Barta's bound for the Heisenberg model on a 4×4 grid

For 16 spins 1/2, H = Σ Sᵢ·Sⱼ over 24 bonds: 1–2, 1–5, 2–3, 2–6, 3–4, 3–7, 4–8, 5–6, 5–9, 6–7, 6–10, 7–8, 7–11, 8–12, 9–10, 9–13, 10–11, 10–14, 11–12, 11–15, 12–16, 13–14, 14–15, 15–16. Bound the lowest energy E with total Sᶻ = 0, and the step from E to the lowest energy with Sᶻ = 1.

Bounds are rounded outwards (lower ones down, upper ones up) unless marked “about”. Errors and the step's range come from the printed bounds.

Rotating the sublattice {1,3,6,8,9,11,14,16} by π about z (Marshall) makes every exchange element −1/2, so E ≥ min Hψ/ψ for any ψ > 0 on the 12,870 configurations with 8 spins down. By Lieb–Mattis the ground state has spin (8 − 8)/2 = 0, so E is its energy. If a counts antiparallel bonds, ψ = 1 has Hψ/ψ = 6 − a. As a is at most 24 and averages 24×2×8×8/(16×15) = 64/5, −18 ≤ E ≤ −6.800.

Take ψ = tᵃ with t = 1.27. Exchanging an antiparallel bond's spins adds −½t^(the change in a) to the diagonal energy. The worst configuration at each a:
a | configurations | down spins of the worst | Hψ/ψ
24 | 2 | {2,4,5,7,10,12,13,15} | −6 − ½(8t⁻³ + 4t⁻⁴ + 8t⁻⁵ + 4t⁻⁶) ≥ −10.409
21 | 16 | {1,3,6,8,9,11,12,14} | −4.5 − ½(t³ + 2t⁻¹ + t⁻² + 6t⁻³ + 4t⁻⁴ + 5t⁻⁵ + 2t⁻⁶) ≥ −9.850
20 | 36 | {1,4,6,7,10,12,13,15} | −4 − ½(2t + 6t⁻¹ + 6t⁻³ + 4t⁻⁴ + 2t⁻⁵) ≥ −10.169
19 | 80 | {2,4,5,7,9,11,12,14} | −3.5 − ½(2t + 1 + 4t⁻¹ + 3t⁻² + 8t⁻³ + t⁻⁴) ≥ −9.920
18 | 192 | {2,4,5,6,7,12,13,15} | −3 − ½(t⁶ + 1 + 4t⁻¹ + 3t⁻² + 8t⁻³ + t⁻⁴) ≥ −10.248
17 | 384 | {2,3,5,8,9,11,12,14} | −2.5 − ½(t³ + 2t + 9t⁻¹ + 3t⁻² + 2t⁻³) ≥ −9.756
16 | 814 | {2,4,5,6,11,12,13,15} | −2 − ½(4t² + 4 + 8t⁻¹) ≥ −10.376
15 | 1360 | {1,3,8…12,14} | −1.5 − ½(t⁶ + t³ + t + 3 + 6t⁻¹ + t⁻² + 2t⁻³) ≥ −9.918
14 | 1800 | {1,3,4,9,10,11,12,14} | −1 − ½(t⁶ + t² + 4t + 4 + 4t⁻¹) ≥ −10.020
13 | 2256 | {1,3,7,9…13} | −0.5 − ½(t⁵ + 3t² + 5t + 2 + 2t⁻¹) ≥ −9.534
12 | 2320 | {1,6,7,8,10,11,12,13} | −½(2t⁵ + 2t³ + 4t + 4t⁻¹) ≥ −9.468
11 | 1680 | {4,5,6,7,9,10,11,12} | 0.5 − ½(3t⁵ + 2t³ + 2t + 2t⁻¹ + t⁻² + t⁻³) ≥ −9.116
10 | 1008 | {1,4,5,8…12} | 1 − ½(8t³ + 2t²) ≥ −8.807
9 | 544 | {4…11} | 1.5 − ½(2t⁵ + 4t³ + t² + 2t) ≥ −7.978
8 | 270 | {5…12} | 2 − ½(4t⁵ + 4t³) ≥ −8.705
7 | 80 | {2…9} | 2.5 − ½(t⁶ + 2t⁴ + 4t) ≥ −4.740
6 | 24 | {1…6,9,10} | 3 − ½(2t⁴ + 4t³) ≥ −3.699
4 | 4 | {1…8} | 4 − ½(2t⁶ + 2t⁴) ≥ −2.798
So E ≥ −10.409. Raising t worsens the row a = 16, and lowering it a = 24. Numerically, those values of a hold 13% and 11% of the true state's weight.

For comparison, H is the sum of the stars of 2, 3 and 4 bonds around {1,3,6,8,9,11,14,16}, with the minima −(2 + 2)/4, −(3 + 2)/4 and −(4 + 2)/4, so E ≥ −2×1 − 4×1.25 − 2×1.5 = −10.

The eigenvector certifies −9.18921 ≤ E ≤ −9.18920. Barta's and Rayleigh's bounds, each optimized, with parameters counted after symmetry and errors relative to that upper end:
  tᵃ (1 parameter): −10.381 (13%) and −8.771 (4.6%)
  a factor per bond (4 parameters): −9.956 (8.3%) and −8.896 (3.2%)
  + pairs at distance 2 (10 parameters, 0.1 s): −9.843 (7.1%) and −9.050 (1.5%)
  + all pairs (18 parameters, 0.2 s): −9.592 (4.4%) and −9.120 (0.75%)
Rayleigh's best t is about 1.407, and at its unrounded value Barta's bound is about −14.6.

With 7 spins down, such functions give [−9.131, −8.646]. So by them alone the singlet–triplet gap lies between −9.131 + 9.12 = −0.011 and −8.646 + 9.592 = 0.946, which doesn't even show its sign. That sector's eigenvector certifies [−8.68694, −8.68693], and the two eigenvectors narrow the difference to [0.50226, 0.50228].